Casimir inequalities for a spin-(1, ½, 2, ½) Heisenberg strip with four sites, one square and one hexagon per cell

Each cell n ∈ ℤ has spins aₙ, bₙ, cₙ and dₙ of lengths 1, ½, 2 and ½ (ħ = 1), and

H = Σₙ [2 (aₙ·bₙ + aₙ·aₙ₊₁ + bₙ·bₙ₊₁ + cₙ·dₙ + dₙ·dₙ₊₁) + bₙ·cₙ].

Bound the ground-state energy per cell, e, in exact rationals by adding angular momenta.

Bounds and percentage ranges are rounded outwards (lower ends down, upper ends up), but a fraction's decimal after ≈ is rounded to the nearest. The gap and percentages come from the printed bounds.

Averaged over n, let x = ⟨aₙ·bₙ⟩, y = ⟨aₙ·aₙ₊₁⟩, z = ⟨bₙ·cₙ⟩, u = ⟨bₙ·bₙ₊₁⟩, v = ⟨cₙ·dₙ⟩ and w = ⟨dₙ·dₙ₊₁⟩, so that e = 2x + 2y + z + 2u + 2v + 2w. A block here is two groups of spins, with one coupling inside each and one between them. The pairs in a group of total length A add up to [A(A + 1) − Σs(s + 1)]/2, and groups of lengths A ≥ B have a scalar product in [−B(A + 1), AB]. A block's lowest level is a linear inequality on the means, and a linear program combines these.

Single bonds give x ≥ −1, y ≥ −2, z ≥ −3/2, u ≥ −3/4, v ≥ −3/2 and w ≥ −3/4, so e ≥ −2 − 4 − 3/2 − 3/2 − 3 − 3/2 = −27/2 = −13.5.

Blocks of three spins:
- b₁·(a₁ + c₁) ≥ −½×(3 + 1), so x + z ≥ −2 (the last optimum had −5/2).
- b₂·(b₁ + a₂) ≥ −½×(3/2 + 1), so x + u ≥ −5/4 (was −7/4).
- a₂·(a₁ + a₃) ≥ −1×(2 + 1), so y ≥ −3/2 (was −2).
- b₁·(c₁ + b₂) ≥ −½×(5/2 + 1), so z + u ≥ −7/4 (was −9/4).
- d₂·(d₁ + c₂) ≥ −½×(5/2 + 1), so v + w ≥ −7/4 (was −9/4).
Then e = (1/2)(x + z) + (3/2)(x + u) + 2y + (1/2)(z + u) + 2(v + w) ≥ −1 − 15/8 − 3 − 7/8 − 7/2 = −41/4 = −10.25. An optimal point is x = −3/4, y = −3/2, z = −5/4, u = −1/2, v = −3/2, w = −1/4.

Blocks of four spins:
- a₂·(a₁ + b₂ + a₃) ≥ −1×(5/2 + 1), so x + 2y ≥ −7/2 (was −15/4).
- b₁·(a₁ + c₁ + b₂) ≥ −½×(7/2 + 1), so x + z + u ≥ −9/4 (was −5/2).
- b₂·(b₁ + a₂ + b₃) ≥ −½×(2 + 1), so x + 2u ≥ −3/2 (was −7/4).
- b₂·(b₁ + c₂ + b₃) ≥ −½×(3 + 1), so z + 2u ≥ −2 (was −9/4).
Then e = (x + 2y) + (2/3)(x + z + u) + (1/3)(x + 2u) + (1/3)(z + 2u) + 2(v + w) ≥ −7/2 − 3/2 − 1/2 − 2/3 − 7/2 = −29/3 ≈ −9.6667. An optimal point is x = −2/3, y = −17/12, z = −7/6, u = −5/12, v = −3/2, w = −1/4.

Blocks of five spins:
- b₂·(b₁ + a₂ + c₂ + b₃) ≥ −½×(4 + 1), so x + z + 2u ≥ −5/2 (was −8/3).
Then e = (x + 2y) + (x + z + 2u) + 2(v + w) ≥ −7/2 − 5/2 − 7/2 = −19/2 = −9.5. An optimal point is x = −1/2, y = −3/2, z = −3/2, u = −1/4, v = −3/2, w = −1/4. Such blocks of six gain nothing in x, y, z, u, v and w alone.

All two-group blocks of up to six among nine consecutive spins (ordered a₁, b₁, c₁, d₁, a₂, …), with 26 unknowns, stay at −19/2.

From above, take products of blocks in which two groups at full length are coupled to their least total spin. The projection theorem gives the moments, and a bond between blocks has their product. Periods of 1 and 2 cells were searched.
- Single spins, repeated every two cells: point a₁, c₁, b₂, d₂ up and b₁, d₁, a₂, c₂ down. Then x = −1/2, y = −1, z = −1, u = −1/4, v = −1 and w = −1/4, so e ≤ −7.
- Pairs, repeated every two cells: couple c₁ with d₁ to total spin 3/2, pointing up, so that ⟨c₁·d₁⟩ = −3/2, ⟨cᶻ₁⟩ = 9/5 and ⟨dᶻ₁⟩ = −3/10; likewise c₂ with d₂, pointing down; point a₁, b₂ up and b₁, a₂ down. Then x = −1/2, y = −1, z = −9/10, u = −1/4, v = −3/2 and w = −9/100, so e ≤ −379/50 = −7.58.
- Up to five spins: nothing lower was found.

Numerically, weighted clusters of 9 spins certify e ≥ −9.430 (0.3 s for the best cluster tried), and a matrix-product state of bond dimension 32 certifies e ≤ −8.866 (3 s). The gap between the rational bounds −19/2 and −379/50 is 1.92, about 22% of |e| ≈ 8.866. By the numerical bounds, the rational lower bound's own error is 3 to 34% of that gap.

The matrix-product state has x = −0.6173, y = −1.2946, z = −1.1542, u = −0.2856, v = −1.4345 and w = −0.2239 (uncertified). Its excess over −19/2, which includes its own error, is the sum of each inequality's slack times its multiplier:

inequality | slack | multiplier | product
x + 2y ≥ −7/2 | 0.2935 | 1 | 0.2935
x + z + 2u ≥ −5/2 | 0.1573 | 1 | 0.1573
v + w ≥ −7/4 | 0.0916 | 2 | 0.1832

These products, from the rounded means, add up to 0.6340.

With coupling J on the x, y, u, v and w bonds, e = Jx + Jy + z + Ju + Jv + Jw. The inequalities above give:

J | optimal x, y, z, u, v, w | e ≥
0 to 2 | −1/2, −3/2, −3/2, −1/4, −3/2, −1/4 | −3/2 − 4J
2 to 4 | −1/2, −3/2, −1, −1/2, −3/2, −1/4 | −1 − (17/4)J